Moment hierarchy for a compass–Heisenberg-type model on an eight-coordinated tetragonal net, K = (−1, −1), J = 0.1

Spins 1/2 with Pauli matrices σ = (X, Y, Z) sit on an infinite eight-coordinated tetragonal net. Its 3D cell has two sites (A1, A2), and A1(1,0,0) is A1 shifted by (1,0,0) cells. Each cell's eight bonds form two symmetry classes:
class 1, K₁ = −1: x-bonds A1–A1(1,0,0), A1–A1(0,1,0); y-bonds A2–A2(1,0,0), A2–A2(0,1,0) (making sheets)
class 2, K₂ = −1: z-bonds A1–A2, A1–A2(2,0,0), A1–A2(1,1,1), A1–A2(1,−1,1) (making separate nets)
H = Σ K σᵞᵢσᵞⱼ + J Σ σᵢ·σⱼ counts each bond once, with J = 0.1. Here γ is the bond's own axis. Bound the ground-state energy per site, e.

Bounds and proved ranges are rounded outwards (lower ends down, upper ends up), and a tiny safety margin can shift even round values. Gaps and percentages come from the printed numbers.

Let k₁, k₂ be the means of ⟨σᵞσᵞ⟩ over each class and c₁, c₂ those of ⟨σ·σ⟩ over each class. Then e = −2k₁ − 2k₂ + 0.2 c₁ + 0.2 c₂. A symmetry that permutes the bonds' axes permutes X, Y and Z with them, by a rotation that includes time reversal if the permutation is odd. One bond is diagonal in Bell states, with levels 0.7, 1.1, −0.9, −0.9. Term by term, e ≥ −4 × 0.9 = −3.6000.

Any state bounds e from above. These repeat a unit along the given cell vectors, perhaps with commuting or disjoint gates on top, so that interval arithmetic can evaluate them on the infinite lattice.
optimized unit | repeated by | e ≤
four unentangled spins | (1,1,0) (1,−1,0) (0,0,1) | −2 + 10⁻⁶
four spins with 16 commuting gates exp(−iθSᶻSᶻ), one a bond, in local axes | (1,1,0) (1,−1,0) (0,0,1) | −2.0807
one 16-site cluster | (2,−2,0) (1,1,1) (1,1,−1) | −2.0538
one 8-site cluster joined by two 4-site gates | (2,0,0) (1,1,1) (0,2,0) | −2.0845

The matrix ⟨P†Q⟩ over any list of operators is positive semidefinite in every state. A ground state averaged over symmetries keeps its energy, so entries can be equated under translations and 16 point operations, and many vanish or coincide by spin symmetries and time reversal. Optimizing over the remaining entries, or moments, is a semidefinite program, whose dual certificate is verified in interval arithmetic. The list is centred on A1, with 1 included, and reach is the sum of an operator's sites' distances from the centre, in bonds. For example, with A1, A1(1,0,0), A2, A1(−1,0,0) as sites 0 to 3, the matrix's real part includes
P \ Q | X₀ | X₁ | X₂ | iZ₀Y₂ | iZ₀Y₃
X₀ | 1 | k₁ | ⟨X₀X₂⟩ | ⟨X₀X₂⟩ | ⟨Y₀Y₃⟩
X₁ | k₁ | 1 | ⟨X₁X₂⟩ | 0 | 0
X₂ | ⟨X₀X₂⟩ | ⟨X₁X₂⟩ | 1 | −k₂ | 0
iZ₀Y₂ | ⟨X₀X₂⟩ | 0 | −k₂ | 1 | ⟨Y₂Y₃⟩
iZ₀Y₃ | ⟨Y₀Y₃⟩ | 0 | 0 | ⟨Y₂Y₃⟩ | 1

rung | operators added (how many) | moments | e ≥ | relative gap to −2.0845 | uncertified k₁, k₂, c₁, c₂ | seconds
1 | X, Y, Z to reach 1 (27); H's own bond strings to reach 1 (24) | 20 | −2.3852 | 14% | 0.63, 0.68, 0.53, 0.65 | <0.1
2 | X, Y, Z to reach 3 (333); H's own bond strings to reach 3 (192) | 1205 | −2.3852 | 14% | 0.63, 0.68, 0.53, 0.65 | 2
3 | other Pauli strings on bonds to reach 1 (48) | 1205 | −2.1355 | 2.4% | 0.29, 0.81, −0.36, 0.78 | 2
4 | X, Y, Z to reach 4 (735); other Pauli strings on bonds to reach 3 (384) | 2701 | −2.1172 | 1.6% | 0.23, 0.86, −0.52, 0.84 | 18

Starting from rung 3's −2.1355, each group of operators is either dropped or extended by one shell, and the extensions' gains were used to choose rung 4:
operators | e ≥ if dropped | next reach (how many) | moments | e ≥ if extended
X, Y, Z | −2.3852 | 4 (735) | 1494 | −2.1220
H's own bond strings | −2.1355 | not run | – | –
other Pauli strings on bonds | −2.3852 | 3 (384) | 2412 | −2.1220

Rung 4 raises the −3.6000 found by hand to −2.1172, with a separate certificate that isn't printed. So −2.1172 ≤ e ≤ −2.0845, which is 0.0845 to 0.1172 below the unentangled state's −2. Diagonalizing 14 sites with periods (2,−1,−1) (1,2,0) (1,0,1) gives an uncertified −1.9428, which the upper bound rules out for the infinite lattice. Minimizing and maximizing a mean under rung 3 and e ≤ −2.0845 bounds it too.
symmetry-averaged mean | rung 4, uncertified | best trial state | proved range
k₁ | 0.226 | 0.108 | 0.074 to 0.679
k₂ | 0.865 | 0.954 | 0.440 to 0.982
c₁ | −0.521 | −0.755 | not run
c₂ | 0.844 | 0.954 | 0.271 to 0.987

At other values of J, rung 3 and a state with commuting gates, its repeating unit and angles chosen afresh for each row, give these bounds, beside the rung's uncertified means:
J | e ≥ | e ≤ | relative gap | k₁ | k₂ | c₁ | c₂
−0.5 | −4.0996 | −4.0661 | 0.82% | 0.13 | 0.95 | 0.99 | 0.96
−0.3 | −3.3253 | −3.2811 | 1.3% | 0.18 | 0.91 | 0.98 | 0.93
−0.1 | −2.5810 | −2.5045 | 3.1% | 0.34 | 0.78 | 0.94 | 0.81
0.3 | −2.0338 | −2.0215 | 0.61% | 0.10 | 0.96 | −0.79 | 0.95
0.5 | −2.0001 | −1.9999 | 0.010% | 0.00 | 1.00 | −1.00 | 1.00
0.9 | −3.1348 | −3.0173 | 3.9% | −0.38 | −0.09 | −1.23 | −1.03